Testing second-order perturbation theory for a linear rotor in an axial field

(a) A linear rotor has H = L² + V with V = −2 cos θ − 4 cos²θ, in units of its rotational constant. E₀ is its lowest energy with L_z = 2. Let C be the energy through second order in P = V. First order is too high and the second-order term is negative, which suggests E₀ ≥ C. Prove or refute this.
(b) As in (a), with V = −4 cos θ − 4 cos²θ.

Bounds are rounded outwards (lower ones down, upper ones up), and in the proof C is rounded towards E₀. Gaps and percentages come from the rounded numbers as printed.

(a) Writing ψ = f(θ) sin²θ e^(2iϕ) turns H into −∇² + V on f, where ∇²f = f″ + 5f′ cot θ, with weight sin⁵θ, and V gains the constant 6. With c = cos θ ∈ [−1, 1] and the constant 6 included, V = −4c² − 2c + 6.

Without P = −4c² − 2c the state is φ = 1, at energy 6. Averaging over the normalized measure, ⟨cⁿ⁺²⟩/⟨cⁿ⟩ = (n + 1)/(n + 7) and odd moments vanish, so ⟨c²⟩ = 1/7 and ⟨c⁴⟩ = 1/21. Then the first order is ⟨−4c² − 2c⟩ = −4/7. The correction gφ solves −∇²g = 4c² + 2c − 4/7, and matching powers gives g = 2c²/7 + c/3. The second order is
  ⟨g(P + 4/7)⟩ = ⟨−8c⁴/7 − 40c³/21 − 74c²/147 + 4c/21⟩ = −8/147 − 74/1029 = −130/1029
so C = 6 − 4/7 − 130/1029 = 5456/1029 > 5.302.

Take f = 1 + c/2 + c²/2, so that f′ = (−c − 1/2) sin θ. Averaging over the normalized measure, ⟨cⁿ⁺²⟩/⟨cⁿ⟩ = (n + 1)/(n + 7) and odd moments vanish, so ⟨c²⟩ = 1/7, ⟨c⁴⟩ = 1/21 and ⟨c⁶⟩ = 5/231. Then
  norm = ⟨c⁴/4 + c³/2 + 5c²/4 + c + 1⟩ = 1/84 + 5/28 + 1 = 25/21
  kinetic = ⟨−c⁴ − c³ + 3c²/4 + c + 1/4⟩ = −1/21 + 3/28 + 1/4 = 13/42
  potential = ⟨−c⁶ − 5c⁵/2 − 9c⁴/2 − 7c³/2 + 3c²/2 + 4c + 6⟩ = −5/231 − 3/14 + 3/14 + 6 = 1381/231
and E₀ ≤ (13/42 + 1381/231)/(25/21) = 581/110 < 5.282. That is less than C, so the claim is false.

A valid lower bound. For real W(θ), integrating ‖f′ + Wf‖² by parts gives H = A†A + U, with A = d/dθ + W and U = V + div W − W², where div W = W′ + 5W cot θ. As A†A ≥ 0, E₀ ≥ inf U, and a number lies under U if the difference can be written with no negative term. With W = (bc + a) sin θ, U = b²c⁴ + 2abc³ + (a² − b² + 7b − 4)c² + (−2ab + 6a − 2)c − a² − b + 6, and inf U is largest near a = 0.389 and b = 0.593. For W = (3c/5 + 39/100) sin θ,
  div W = 21c²/5 + 117c/50 − 3/5 and W² = −9c⁴/25 − 117c³/250 + 2079c²/10000 + 117c/250 + 1521/10000
  U = 9c⁴/25 + 117c³/250 − 79c²/10000 − 16c/125 + 52479/10000
  U − 261/50 = (9/25)(c² + 13c/20 − 1/4)² + (1/50)(c − 11/40)² + 311/80000 ≥ 0
so E₀ ≥ 261/50 = 5.22.

So 5.220 ≤ E₀ ≤ 5.282, a gap of 0.55% of the height above the bottom of the well (11.3). Numerically (uncertified) E₀ ≈ 5.2740. On the same scale the lower bound misses it by 0.48%, and the upper by 0.071%. C ≈ 5.3022 lies above the numerical E₀ by 0.25% of that scale.

(b) With c = cos θ ∈ [−1, 1] and the constant 6 included, V = −4c² − 4c + 6.

Without P = −4c² − 4c the state is φ = 1, at energy 6. Averaging over the normalized measure, ⟨cⁿ⁺²⟩/⟨cⁿ⟩ = (n + 1)/(n + 7) and odd moments vanish, so ⟨c²⟩ = 1/7 and ⟨c⁴⟩ = 1/21. Then the first order is ⟨−4c² − 4c⟩ = −4/7. The correction gφ solves −∇²g = 4c² + 4c − 4/7, and matching powers gives g = 2c²/7 + 2c/3. The second order is
  ⟨g(P + 4/7)⟩ = ⟨−8c⁴/7 − 80c³/21 − 368c²/147 + 8c/21⟩ = −8/147 − 368/1029 = −424/1029
so C = 6 − 4/7 − 424/1029 = 5162/1029 > 5.016.

Take f = 1 + c + c², so that f′ = (−2c − 1) sin θ. Averaging over the normalized measure, ⟨cⁿ⁺²⟩/⟨cⁿ⟩ = (n + 1)/(n + 7) and odd moments vanish, so ⟨c²⟩ = 1/7, ⟨c⁴⟩ = 1/21 and ⟨c⁶⟩ = 5/231. Then
  norm = ⟨c⁴ + 2c³ + 3c² + 2c + 1⟩ = 1/21 + 3/7 + 1 = 31/21
  kinetic = ⟨−4c⁴ − 4c³ + 3c² + 4c + 1⟩ = −4/21 + 3/7 + 1 = 26/21
  potential = ⟨−4c⁶ − 12c⁵ − 14c⁴ − 8c³ + 6c² + 8c + 6⟩ = −20/231 − 2/3 + 6/7 + 6 = 470/77
and E₀ ≤ (26/21 + 470/77)/(31/21) = 1696/341 < 4.974. That is less than C, so the claim is false.

A valid lower bound. With W = (bc + a) sin θ, U = b²c⁴ + 2abc³ + (a² − b² + 7b − 4)c² + (−2ab + 6a − 4)c − a² − b + 6, and inf U is largest near a = 0.732 and b = 0.537. For W = (11c/20 + 29/40) sin θ,
  div W = 77c²/20 + 87c/20 − 11/20 and W² = −121c⁴/400 − 319c³/400 − 357c²/1600 + 319c/400 + 841/1600
  U = 121c⁴/400 + 319c³/400 + 117c²/1600 − 179c/400 + 7879/1600
  U − 481/100 = (c − 3/8)²[(c + 1)(121c/400 + 231/320) + 1871/25600] + (1/256)(c + 239/400)² + 761/640000 ≥ 0
so E₀ ≥ 481/100 = 4.81.

So 4.810 ≤ E₀ ≤ 4.974, a gap of 1.3% of the height above the bottom of the well (12.9). Numerically (uncertified) E₀ ≈ 4.9264. On the same scale the lower bound misses it by 0.90%, and the upper by 0.37%. C ≈ 5.0165 lies above the numerical E₀ by 0.70% of that scale.